Sturmian bounds for He₂H₆⁹⁺ as a piece of the face-centred cubic lattice

Nuclei 1–8, of charges 2, 1, 1, 1, 1, 1, 2, 1, are fixed at (0,0,1), (0,1,0), (1,0,0), (1,2,0), (2,0,1), (2,2,1), (3,0,0) and (3,1,1), in units of 0.8/√2. An electron in ℝ³, at distances r₁, …, r₈ from them, has H = −½Δ − 2/r₁ − 1/r₂ − … − 1/r₆ − 2/r₇ − 1/r₈ in atomic units. We enclose its ground energy E.

Bounds are rounded outwards (lower ones down, upper ones up), and the ratios Mv/v up for E's lower bound and down for its upper one. Gaps and percentages of −E come from the printed bounds.

The point group C₂ makes the sites within {1,7}, {2,8}, {3,5} and {4,6} equivalent. The table gives the distances Rᵢⱼ, the potential of the other charges Zⱼ, and ⟨H⟩ (rounded up) in each nucleus's own 1s orbital. Distances, overlaps and matrices are shown rounded, but used unrounded.
site | to 1 | to 2 | to 3 | to 4 | to 5 | to 6 | to 7 | to 8 | Σ Zⱼ/Rᵢⱼ | 1s energy
1 | 0 | 0.8 | 0.8 | 1.39 | 1.13 | 1.6 | 1.79 | 1.79 | 6.41 | −8.09
2 | 0.8 | 0 | 0.8 | 0.8 | 1.39 | 1.39 | 1.79 | 1.79 | 8.12 | −6.45
3 | 0.8 | 0.8 | 0 | 1.13 | 0.8 | 1.39 | 1.13 | 1.39 | 9.10 | −6.97
4 | 1.39 | 0.8 | 1.13 | 0 | 1.39 | 0.8 | 1.6 | 1.39 | 7.52 | −6.35
Site 1 gives E ≤ −8.09, and merging all 10 units of charge gives E ≥ −50.

In the inner product of −½Δ + k²/2, k/rᵢ = Σₙ Pᵢₙ/n, where Pᵢₙ projects on the n² Sturmians of shell n about site i (hydrogen orbitals, all with exponent k). So H ≥ −k²/2 exactly when K = Σ ZᵢPᵢₙ/n is at most k (Birman–Schwinger). Past shell N, replacing 1/n by 1/(N+1) raises K and gives a lower bound on E, while replacing it by 0 gives an upper bound. As Σₙ Pᵢₙ = 1, either leaves a finite matrix.

For N = 1, K ≤ 5 + ½Σ ZᵢPᵢ₁, and that sum's nonzero eigenvalues are those of Mᵢⱼ = S(Rᵢⱼ)Zⱼ, with the overlap S(R) = (1+kR)e^(−kR). For a positive v, the top one lies between the least and greatest (Mv)ᵢ/vᵢ (Collatz–Wielandt). At k = 6.1, S(0.8) = 0.045, S(1.13) = 0.0080, S(1.39) = 0.0020, S(1.6) = 0.00062 and the rest are under 0.0005. Here are M, with its columns summed over equivalent sites, and a v:
M | 1,7 | 2,8 | 3,5 | 4,6 | v | Mv/v
1 | 2.000 | 0.045 | 0.053 | 0.003 | 1 | 2.101
2 | 0.090 | 1.000 | 0.047 | 0.047 | 1 | 1.184
3 | 0.105 | 0.047 | 1.045 | 0.010 | 1 | 1.207
4 | 0.005 | 0.047 | 0.010 | 1.045 | 1 | 1.107
So K ≤ 5 + 2.101/2 ≤ 6.1, and E ≥ −18.605.
For the upper bound, K ≥ Σ ZᵢPᵢ₁. At k = 2.85, S(0.8) = 0.335, S(1.13) = 0.168, S(1.39) = 0.095, S(1.6) = 0.058 and S(1.79) = 0.037. Here are M, with its columns summed over equivalent sites, and a v:
M | 1,7 | 2,8 | 3,5 | 4,6 | v | Mv/v
1 | 2.074 | 0.373 | 0.504 | 0.154 | 10 | 2.865
2 | 0.745 | 1.037 | 0.431 | 0.431 | 7 | 2.963
3 | 1.007 | 0.431 | 1.335 | 0.263 | 9 | 2.935
4 | 0.307 | 0.431 | 0.263 | 1.335 | 5 | 3.027
So K reaches 2.865 ≥ 2.85, and E ≤ −4.06125.

More shells, with k tuned, give these bounds in interval arithmetic. Only functions invariant under C₂ are needed, as the ground state is positive.
N | functions | tail 10/(N+1) | lower | upper | gap/(−E) | time
1 | 4 | 5 | −18.1 | −4.1 | 145% | 30 ms
2 | 20 | 10/3 | −11.6 | −6.5 | 53% | 30 ms
3 | 56 | 5/2 | −10.1 | −8.3 | 19% | 40 ms
4 | 120 | 2 | −9.78 | −9.29 | 5.1% | 60 ms
6 | 364 | 10/7 | −9.687 | −9.600 | 0.90% | 0.2 s
8 | 816 | 10/9 | −9.671 | −9.636 | 0.36% | 0.9 s
10 | 1540 | 10/11 | −9.665 | −9.646 | 0.20% | 4.0 s
From N = 6 to 10 the gap falls like N^−3.0. The upper bound passes site 1's −8.09 by N = 3. An uncertified Ritz calculation in 398 Gaussians gives −9.657.

A cut only misprices the weight beyond it. Here, uncertified, are the N = 10 trial state's weights ⟨Pᵢₙ⟩ in percent, the Gaussians' ⟨1/rᵢ⟩ = −∂E/∂Zᵢ, and the same derivative of the N = 2 lower bound.
site | n=1 | 2 | 3 | 4 | 5 | n>5 | ⟨1/rᵢ⟩ | at N=2
1 | 15.5 | 24.4 | 28.1 | 19.3 | 8.1 | 4.6 | 1.19 | 2.57
2 | 9.4 | 26.2 | 31.3 | 18.7 | 8.8 | 5.6 | 1.07 | 1.57
3 | 24.5 | 40.7 | 25.0 | 7.2 | 1.1 | 1.5 | 1.48 | 1.68
4 | 5.3 | 19.8 | 35.3 | 27.5 | 7.6 | 4.5 | 0.959 | 1.40
So ⟨−½Δ⟩ ≈ −9.657 + 4×1.19 + 2×1.07 + 2×1.48 + 2×0.959 ≈ 2.1. Cutting only some sites from 8 shells to 2 drops the lower bound from −9.671 to −10.14 for {1,7} (4.9% of −E), −9.953 for {4,6} (2.9%), −9.904 for {2,8} (2.4%) and −9.745 for {3,5} (0.77%).